Flux 0 or π in the Hubbard model with exchange on a chain with triangles, pentagons and four sites per cell

Spin-½ electrons move on an infinite one-dimensional lattice with sites A, B, C and D in each cell. Each cell's bonds, with the far end's cell offset in brackets, are of five types:
  α: A–C
  β: B–C
  γ: B–D, D–B(1)
  δ: C–C(1)
  ζ: D–D(1)
Coordination numbers are 1 for A, 3 for B, and 4 for C and D.

  H = Σ_bonds [−t T_ij + J S_i·S_j] + Σ_sites U d_i,

with T_ij = Σ_σ (c†_iσ c_jσ + h.c.), n_i = n_i↑ + n_i↓, d_i = n_i↑ n_i↓ and S_i the spin at i. Here t = 1, J = 0.5 and U = 8. In a second model t has the opposite sign on C–C(1) and D–B(1), in every cell. Which has the lower ground-state energy per site e, at n = 1/4, 1/2, 1, 5/4 and 3/2 electrons per site?

Bounds are rounded outwards (lower ones down, upper ones up). Gaps come from the printed numbers.

Only the product of signs around a ring matters. The mean diagonal element of the k-th power of the matrix −t_ij sums closed walks of k steps. For k = 2 to 5 it is 3, −1.5, 18 and −22.5 in the first model, and 3, 1.5, 18 and 17.5 in the second, so rings of three sites tell them apart.

Lower bounds come from Anderson's argument. In a symmetry-averaged state equivalent terms have equal means, so one cell of H − μ Σ n_i has the same mean as any cluster operator h with the same total coefficient for each type of term. That mean is at least the lowest level of h over all particle numbers, or the sum of these if several clusters share h. In the second model the symmetries may change signs of c, so within a type a hopping on a reversed bond counts with a minus sign. The coefficients are optimized on the sites D0 B1 C1 D1 (I) and A0 B0 C0 C1 (II), and then on C0 D0 A1 B1 C1 D1 C2, there with T_ij and S_i·S_j allowed on further pairs, in 2 s a point. Sites are named by position, so B1 is site B of cell 1. Upper bounds are from matrix-product states of bond dimension up to 56. The gap between the two is given relative to the energy that the upper bound gains over uncorrelated sites, filled at random so as to minimize just the on-site terms.

For the first model at n = 1, with sites numbered from 1 as listed, the coefficients on four sites, at μ = 4.59, round to
  h on I = −0.4 T_23 − 2(T_12 + T_24)/2 − T_14 − 0.24 S_2·S_3 + (S_1·S_2 + S_2·S_4)/2 + 0.5 S_1·S_4 + 7.64 d_2 + 8(d_1 + d_4)/2 − 4.21 n_2 − 0.01 n_3 − 4.59(n_1 + n_4)/2.
  h on II = −T_13 − 0.6 T_23 − T_34 + 0.5 S_1·S_3 + 0.74 S_2·S_3 + 0.5 S_3·S_4 + 8 d_1 + 0.36 d_2 + 7.99 d_3 + 0.01 d_4 − 4.59 n_1 − 0.38 n_2 − 4.42 n_3 − 0.16 n_4.
With 0, 1, 2, … electrons the lowest levels are about 0.00, −5.26, −9.37, −10.335, −10.331, −10.325, −8.80, −6.04, −1.98 on I; 0.00, −5.63, −10.13, −10.95, −11.305, −11.309, −10.89, −7.40, −2.74 on II. The proved minima give e ≥ [−10.3350 − 11.3090 + 4.59 × 4]/4 = −0.821. A separate certificate, not shown, has less rounded coefficients, and its own minima over all particle numbers give −0.820.

For the second, the coefficients on four sites, at μ = 3.41, round to
  h on I = −0.4 T_23 + T_12 − T_24 − T_14 − 0.24 S_2·S_3 + 0.5 S_1·S_2 + 0.5 S_2·S_4 + 0.5 S_1·S_4 + 7.64 d_2 + 4 d_1 + 4 d_4 − 3.43 n_2 + 0.01 n_3 − 1.7 n_1 − 1.71 n_4.
  h on II = −T_13 − 0.6 T_23 + T_34 + 0.5 S_1·S_3 + 0.74 S_2·S_3 + 0.5 S_3·S_4 + 8 d_1 + 0.36 d_2 + 7.99 d_3 + 0.01 d_4 − 3.41 n_1 + 0.02 n_2 − 3.57 n_3 + 0.15 n_4.
The levels are about 0.00, −4.06, −6.82, −8.345, −8.351, −8.355, −7.39, −3.28, 1.98 on I; 0.00, −4.66, −8.15, −8.569, −8.565, −8.21, −7.39, −2.89, 2.74 on II. The proved minima give e ≥ [−8.3550 − 8.5690 + 3.41 × 4]/4 = −0.821. A separate certificate with less rounded coefficients gives −0.820.

The table's other lower bounds, including all those on 7 sites, come from separate certificates that are not shown. Unless stated otherwise, what follows uses the better lower bound in each row.
n | model | lower bound, 4 sites | lower bound, 7 sites | upper bound | uncorrelated sites | gap
1/4 | first | −0.831 | −0.821 | −0.673 | 0 | 22%
1/4 | second | −0.632 | −0.620 | −0.553 | 0 | 12%
1/2 | first | −1.364 | −1.248 | −0.953 | 0 | 31%
1/2 | second | −1.081 | −0.948 | −0.844 | 0 | 12%
1 | first | −0.820 | −0.722 | −0.576 | 0 | 25%
1 | second | −0.820 | −0.719 | −0.574 | 0 | 25%
5/4 | first | 0.930 | 1.046 | 1.148 | 2.000 | 12%
5/4 | second | 0.626 | 0.725 | 1.031 | 2.000 | 32%
3/2 | first | 2.919 | 3.055 | 3.175 | 4.000 | 15%
3/2 | second | 2.636 | 2.727 | 2.993 | 4.000 | 26%

The second energy minus the first lies, at
  n = 1/4: between −0.620 + 0.673 = 0.053 and −0.553 + 0.821 = 0.268, so the first model is lower.
  n = 1/2: between −0.948 + 0.953 = 0.005 and −0.844 + 1.248 = 0.404, so the first model is lower.
  n = 1: between −0.719 + 0.576 = −0.143 and −0.574 + 0.722 = 0.148, so these bounds do not decide. The trial energies differ by 0.002.
  n = 5/4: between 0.725 − 1.148 = −0.423 and 1.031 − 1.046 = −0.015, so the second model is lower.
  n = 3/2: between 2.727 − 3.175 = −0.448 and 2.993 − 3.055 = −0.062, so the second model is lower.
The 4-site bounds already decide n = 1/4. By continuity the two energies cross between n = 1/2 and 5/4.